Electrons at fillings 1/6, 1/3 and 1/2 of the n = 2 Landau level, in an inversion layer

Spin-polarized electrons on the infinite plane are confined to the n = 2 Landau level, with ν particles per flux quantum. Lengths are in magnetic lengths ℓ, and energies in e²/ℓ. The Coulomb law is averaged over a frozen Fang–Howard profile of density ∝ z² exp(−z/0.6). The pair potential v(r) has the transform v̂(k) = (2π/k)(8 + 5.4k + 1.08k²)/(8(1 + 0.6k)³). The level's form factor is F = 1 − x + (1/8)x², with x = k². We bound ε, the least interaction energy per particle less the uniform mean field, in this projected model.

Bounds are rounded outwards: lower ones and their terms down, and upper ones (the trial states' energies) up. Gaps and percentages come from the printed numbers.

The guiding centres Rⱼ have a structure factor s = ⟨|Σⱼ exp(ik·Rⱼ)|²⟩/N ≥ 0, averaged over angles and without the mean density's peak. Write x = k² and [f] = ∫s f exp(−x/2) dx. A particle has on average aₘ = 2ν − 2(−1)ᵐ + [Lₘ] ≥ 0 partners of relative angular momentum m, with Laguerre's Lₘ(x). The statistics make aₘ = 0 for even m. With U = (1 − x + (1/8)x²)² v̂/(4π), ε = ε₀ + [U]/2, where ε₀ = −½∫U exp(−x/2) dx = −0.22584, rounded down. Since s ≥ 0, any W ≤ U has [W] ≤ [U]. A certificate is a W whose moment the constraints bound from below. Interval arithmetic proves each inequality for all x > 0.

Those are the pair constraints. For three-fermion operators O, ⟨O†O + OO†⟩ ≥ 0 gives matrix conditions on the same unknowns. T2 is for a pair with odd m and a hole with angular momentum j about it, up to some m + j. Its diagonal is aₘ/4 + [ψ] ≥ 1, where ψ = 2(i!/(i + l)!) xˡ Lᵢ⁽ˡ⁾(x)² exp(−x/2), i = min(m, j) and l = |m − j|. T1 is for three particles, up to some total angular momentum, and starts with 3a₁ + a₃ ≥ 16 − 16/(3ν).

ν = 1/6. Use T2 for m = 3 and j = 5, with ψ = (1/10)x²(10 − 10x + (5/2)x² − (1/6)x³)² exp(−x/2).
W = 0.03361L₀ + 0.00504L₁ + 0.01547L₂ + 0.013185L₃ + 0.01941L₄ + 0.00923L₅ + 0.00372L₆ + 0.00107L₇ + 0.00178ψ = 0.100735 − 0.229135x + 0.342055x²/2 − 0.294975x³/6 + 0.15881x⁴/24 − 0.05402x⁵/120 + 0.01121x⁶/720 − 0.00107x⁷/5040 + 0.00178ψ ≤ U

x | 0.5 | 1.2 | 2 | 4.3 | 7.3 | 10 | 15
U | 0.1067 | 0.0001 | 0.0311 | 0.0622 | 0.0051 | 0.3571 | 3.956
W | 0.0243 | −0.00001 | 0.0262 | 0.0621 | 0.0049 | 0.3556 | 3.872

So [W] = 0.08915 − 0.20147ν + 0.00504a₁ + 0.01274a₃ + 0.00923a₅ + 0.00107a₇ + 0.00178(a₃/4 + [ψ] − 1), and ε ≥ −0.22584 + 0.02778 = −0.19806.

ν = 1/3. Use T2 for m = 1 and j = 1, with ψ = 2(1 − x)² exp(−x/2). The optimum with pair constraints alone violates it, with a₁/4 + [ψ] = 0.902.
W = 0.00906L₀ + 0.0054925L₁ + 0.00452L₂ + 0.00947L₄ + 0.00247L₅ + 0.02197ψ = 0.0310125 − 0.0647625x + 0.08604x²/2 − 0.06258x³/6 + 0.02182x⁴/24 − 0.00247x⁵/120 + 0.02197ψ ≤ U

x | 0.5 | 1.2 | 2 | 4 | 5.7 | 10 | 14.1
U | 0.1067 | 0.0001 | 0.0311 | 0.0679 | 0.0201 | 0.3571 | 2.905
W | 0.0167 | 0.00002 | 0.0202 | 0.0580 | 0.0200 | 0.3127 | 2.904

So [W] = 0.052145 − 0.062025ν + 0.00247a₅ + 0.02197(a₁/4 + [ψ] − 1), and ε ≥ −0.22584 + 0.01573 = −0.21011.

ν = 1/2. Use T2 for m = 1 and j = 1, with ψ = 2(1 − x)² exp(−x/2). The optimum with pair constraints alone violates it, with a₁/4 + [ψ] = 0.822.
W = 0.0087L₀ + 0.005175L₁ + 0.0044L₂ + 0.0092L₄ + 0.0021L₅ + 0.0207ψ = 0.029575 − 0.061275x + 0.0806x²/2 − 0.0578x³/6 + 0.0197x⁴/24 − 0.0021x⁵/120 + 0.0207ψ ≤ U

x | 0.5 | 1.2 | 2 | 4 | 5.8 | 10 | 15.6
U | 0.1067 | 0.0001 | 0.0311 | 0.0679 | 0.0171 | 0.3571 | 4.779
W | 0.0159 | −2×10⁻⁶ | 0.0190 | 0.0554 | 0.0168 | 0.2944 | 4.757

So [W] = 0.05075 − 0.05915ν + 0.0021a₅ + 0.0207(a₁/4 + [ψ] − 1), and ε ≥ −0.22584 + 0.01058 = −0.21526.

Upper bounds come from Hartree–Fock states. Uniform occupation gives νε₀, and each density wave adds its direct energy less its exchange.

State | ν = 1/6 | ν = 1/3 | ν = 1/2
uniform occupation | −0.0376 | −0.0752 | −0.1129
stripes | −0.1639 (period 6.5) | −0.1871 (period 6.2) | −0.1990 (period 6.2)
triangular Wigner crystal | −0.1855 | −0.1835 | −0.1923
triangular crystal of 2-particle bubbles | −0.1664 | −0.1945 | −0.1959
triangular crystal of 3-particle bubbles | −0.1233 | −0.1903 | −0.1999
triangular crystal of 4-particle bubbles | – | −0.1750 | −0.1989

Optimized lower bounds follow, first from the pair constraints up to a given m, and last with one group of them left out.

Constraints | ν = 1/6 | ν = 1/3 | ν = 1/2 | Time
s ≥ 0 alone | −0.2259 | −0.2259 | −0.2259 | –
m ≤ 1 | −0.2259 | −0.2259 | −0.2259 | 0.1 s
m ≤ 3 | −0.2259 | −0.2259 | −0.2259 | 0.1 s
m ≤ 5 | −0.2029 | −0.2116 | −0.2168 | 0.09 s
m ≤ 7 | −0.1984 | −0.2105 | −0.2167 | 0.07 s
m ≤ 11 | −0.1977 | −0.2103 | −0.2167 | 0.08 s
m ≤ 15 | −0.1976 | −0.2102 | −0.2166 | 0.2 s
m ≤ 19 | −0.1975 | −0.2102 | −0.2166 | 0.3 s
pairs and T1 to 15 | −0.1975 | −0.2102 | −0.2126 | 0.3 s
pairs and T2 to 4 | −0.1975 | −0.2091 | −0.2148 | 0.2 s
pairs and T2 to 10 | −0.1973 | −0.2077 | −0.2125 | 0.4 s
pairs and T1 to 15 and T2 to 16 | −0.1970 | −0.2066 | −0.2113 | 1.3 s
m ≤ 19 without the statistics' zeros | −0.1975 | −0.2105 | −0.2167 | –
m ≤ 19 without aₘ ≥ 0 | −0.2106 | −0.2137 | −0.2167 | –

With gaps relative to the best trial state's gain over uniform occupation:
At ν = 1/6, −0.1970 ≤ ε ≤ −0.1855 (7.8%); T1 and T2 close 4.2% of the gap that pairs leave.
At ν = 1/3, −0.2066 ≤ ε ≤ −0.1945 (10%); T1 and T2 close 23% of the gap that pairs leave.
At ν = 1/2, −0.2113 ≤ ε ≤ −0.1999 (13%); T1 and T2 close 32% of the gap that pairs leave.

The first amplitudes at the relaxations' optima are uncertified, and 0 means under 0.0005.

m | 1 | 3 | 5 | 7
pseudopotential Vₘ | 0.312 | 0.270 | 0.228 | 0.192
ν = 1/6: aₘ with pair constraints | 0 | 0 | 0 | 0
with T1 and T2 | 0 | 0 | 0 | 0
in the best trial state | 0.003 | 0.05 | 0.29 | 0.81
ν = 1/3: aₘ with pair constraints | 1.29 | 0 | 0 | 1.39
with T1 and T2 | 1.20 | 0.16 | 0.31 | 2.23
in the best trial state | 1.04 | 0.38 | 1.08 | 1.63
ν = 1/2: aₘ with pair constraints | 2.11 | 0.88 | 0 | 5.42
with T1 and T2 | 1.86 | 1.23 | 1.15 | 2.50
in the best trial state | 1.71 | 1.52 | 1.71 | 2.18